Counting the levels of the attractive Hellmann potential

In the continuum in three dimensions, H = −½∇² + V(r) in atomic units, with V(r) = −(1 + 0.5e^(−0.2r))/r. For E = −0.006, −0.01 and −0.024, limit the number N(ℓ) of levels below E with angular momentum ℓ, and the total Σ(2ℓ + 1)N(ℓ).

Limits and their constants are rounded outwards to the digits shown (lower ones down, upper ones up), before being turned into whole counts. The tables' limits and the percentages come from the printed numbers.

In t = ln r, N(ℓ) counts the levels of −d²/dt² − q below −λ², where λ = ℓ + ½ and q = r²(E − V)/0.5. At E = −0.006, q = r(2 − 0.012r + e^(−0.2r)), which peaks at r ≈ 83 and vanishes at 167. As q ≤ 83.34 ≤ 9.5², only ℓ ≤ 8 can count (Hardy). Each nodal interval needs its own share of ∫q₊^p dt, where q₊ = max(q, 0) (Bargmann for p = 1, otherwise Glaser–Martin–Grosse–Thirring):
∫q₊ dt ≈ 171.67, times 1/2, gives N ≤ 85.84/λ
∫q₊² dt ≈ 9359.5, times 3/16, gives N ≤ 1755/λ³
∫q₊⁴ dt ≈ 4.4180×10⁷, times 945/8192, gives N ≤ 5097000/λ⁷
∫√q₊ dt ≈ 29.986, times 2/π, gives N ≤ 19.09, as V is monotonic (Calogero–Cohn)
Solvable wells in t, with y ∝ r^b, give both limits. Morse's c + A(2y − y²) has ⌈(√A − √(λ² − c))/|b| − ½⌉ levels. A negative count means none. Interval arithmetic proves:
(a) Aimed at ℓ = 0, y = r/83 allows q ≥ 83(2y − y²), so N ≥ ⌈8.610 − λ⌉.
(b) Aimed at ℓ = 6, y = r/83 allows q ≤ 2.4 + 81(2y − y²), so N ≤ ⌈8.500 − √(λ² − 2.4)⌉ for λ² > 2.4.
(c) Aimed at ℓ = 0, y = (r/77)^(3/4) allows q ≤ 85(2y − y²), so N ≤ ⌈11.793 − 4λ/3⌉.
The table has the three integral limits that depend on λ, which are to be rounded down, and the lettered ones, which are to be rounded up. Then come the range that all the limits prove, Calogero and Cohn's included, and the true N from a validated node count.
ℓ | p=1 | p=2 | p=4 | (a) | (b) | (c) | proved | N
0 | 171.7 | 14100 | 653000000 | 8.11 | none | 11.13 | 9–12 | 9
1 | 57.3 | 520 | 299000 | 7.11 | none | 9.80 | 8–10 | 8
2 | 34.4 | 113 | 8360 | 6.11 | 6.54 | 8.46 | 7 | 7
3 | 24.6 | 40.94 | 793 | 5.11 | 5.37 | 7.13 | 6 | 6
4 | 19.1 | 19.3 | 137 | 4.11 | 4.28 | 5.80 | 5 | 5
5 | 15.7 | 10.6 | 33.5 | 3.11 | 3.23 | 4.46 | 4 | 4
6 | 13.3 | 6.40 | 10.4 | 2.11 | 2.19 | 3.13 | 3 | 3
7 | 11.5 | 4.16 | 3.82 | 1.11 | 1.17 | 1.80 | 2 | 2
8 | 10.1 | 2.86 | 1.59 | 0.11 | 0.15 | 0.46 | 1 | 1
The total, 285, is bracketed by 9 + 24 + 35 + 42 + 45 + 44 + 39 + 30 + 17 = 285 and 12 + 30 + 35 + 42 + 45 + 44 + 39 + 30 + 17 = 294. For ℓ ≤ 8, Bargmann alone allows 1520, and all the integrals 725. Numerically, as λ rises from ½, N drops at λ ≈ 1.02, 1.94, 2.85, 3.75, 4.68, 5.64, 6.63, 7.63 and 8.63. These have Σλ ≈ 42.77 and Σλ³ ≈ 1745, which are 50% and 99% of their Lieb–Thirring limits, 85.84 and 1755.

At E = −0.01, q = r(2 − 0.02r + e^(−0.2r)), which peaks at r ≈ 50 and vanishes at 100. As q ≤ 50.01 ≤ 7.5², only ℓ ≤ 6 can count. The integrals are about 105.00, 3429.6, 5783400 and 23.528, so N ≤ 52.51/λ, 643.1/λ³, 667200/λ⁷ and 14.98.
(a) Aimed at ℓ = 0, y = r/50 allows q ≥ 50(2y − y²), so N ≥ ⌈6.571 − λ⌉.
(b) Aimed at ℓ = 4, y = r/50 allows q ≤ 2.26 + 48(2y − y²), so N ≤ ⌈6.429 − √(λ² − 2.26)⌉ for λ² > 2.26.
(c) Aimed at ℓ = 0, y = (r/50)^(3/4) allows q ≤ 0.01 + 50(2y − y²), so N ≤ ⌈8.929 − 4√(λ² − 0.01)/3⌉.
ℓ | p=1 | p=2 | p=4 | (a) | (b) | (c) | proved | N
0 | 105.1 | 5150 | 85500000 | 6.07 | none | 8.28 | 7–9 | 7
1 | 35.1 | 191 | 39100 | 5.07 | none | 6.94 | 6–7 | 6
2 | 21.1 | 41.2 | 1100 | 4.07 | 4.44 | 5.60 | 5 | 5
3 | 15.1 | 14.9995 | 104 | 3.07 | 3.27 | 4.27 | 4 | 4
4 | 11.7 | 7.06 | 17.9 | 2.07 | 2.19 | 2.94 | 3 | 3
5 | 9.55 | 3.87 | 4.39 | 1.07 | 1.14 | 1.60 | 2 | 2
6 | 8.08 | 2.35 | 1.37 | 0.07 | 0.11 | 0.27 | 1 | 1
The total, 140, is bracketed by 7 + 18 + 25 + 28 + 27 + 22 + 13 = 140 and 9 + 21 + 25 + 28 + 27 + 22 + 13 = 145.

At E = −0.024, q = r(2 − 0.048r + e^(−0.2r)), which peaks at r ≈ 20 and vanishes at 41.7. As q ≤ 21.17 ≤ 5.5², only ℓ ≤ 4 can count. The integrals are about 46.665, 660.98, 201990 and 15.682, so N ≤ 23.34/λ, 124.0/λ³, 23310/λ⁷ and 9.99.
(a) Aimed at ℓ = 0, y = r/20 allows q ≥ 21(2y − y²), so N ≥ ⌈4.082 − λ⌉.
(b) Aimed at ℓ = 3, y = r/20 allows q ≤ 3.39 + 18(2y − y²), so N ≤ ⌈3.743 − √(λ² − 3.39)⌉ for λ² > 3.39.
(c) Aimed at ℓ = 0, y = (r/19)^(3/4) allows q ≤ 22(2y − y²), so N ≤ ⌈5.754 − 4λ/3⌉.
ℓ | p=1 | p=2 | p=4 | (a) | (b) | (c) | proved | N
0 | 46.7 | 992 | 2990000 | 3.58 | none | 5.09 | 4–6 | 4
1 | 15.6 | 36.8 | 1370 | 2.58 | none | 3.76 | 3–4 | 3
2 | 9.34 | 7.94 | 38.2 | 1.58 | 2.06 | 2.43 | 2–3 | 2
3 | 6.67 | 2.90 | 3.63 | 0.58 | 0.77 | 1.09 | 1 | 1
4 | 5.19 | 1.37 | 0.63 | −0.42 | −0.36 | −0.24 | 0 | 0
The total, 30, is bracketed by 4 + 9 + 10 + 7 = 30 and 6 + 12 + 15 + 7 = 40.

Where the rounded working above lands on a short decimal, the bound is taken one unit further out, to allow for the digits not shown.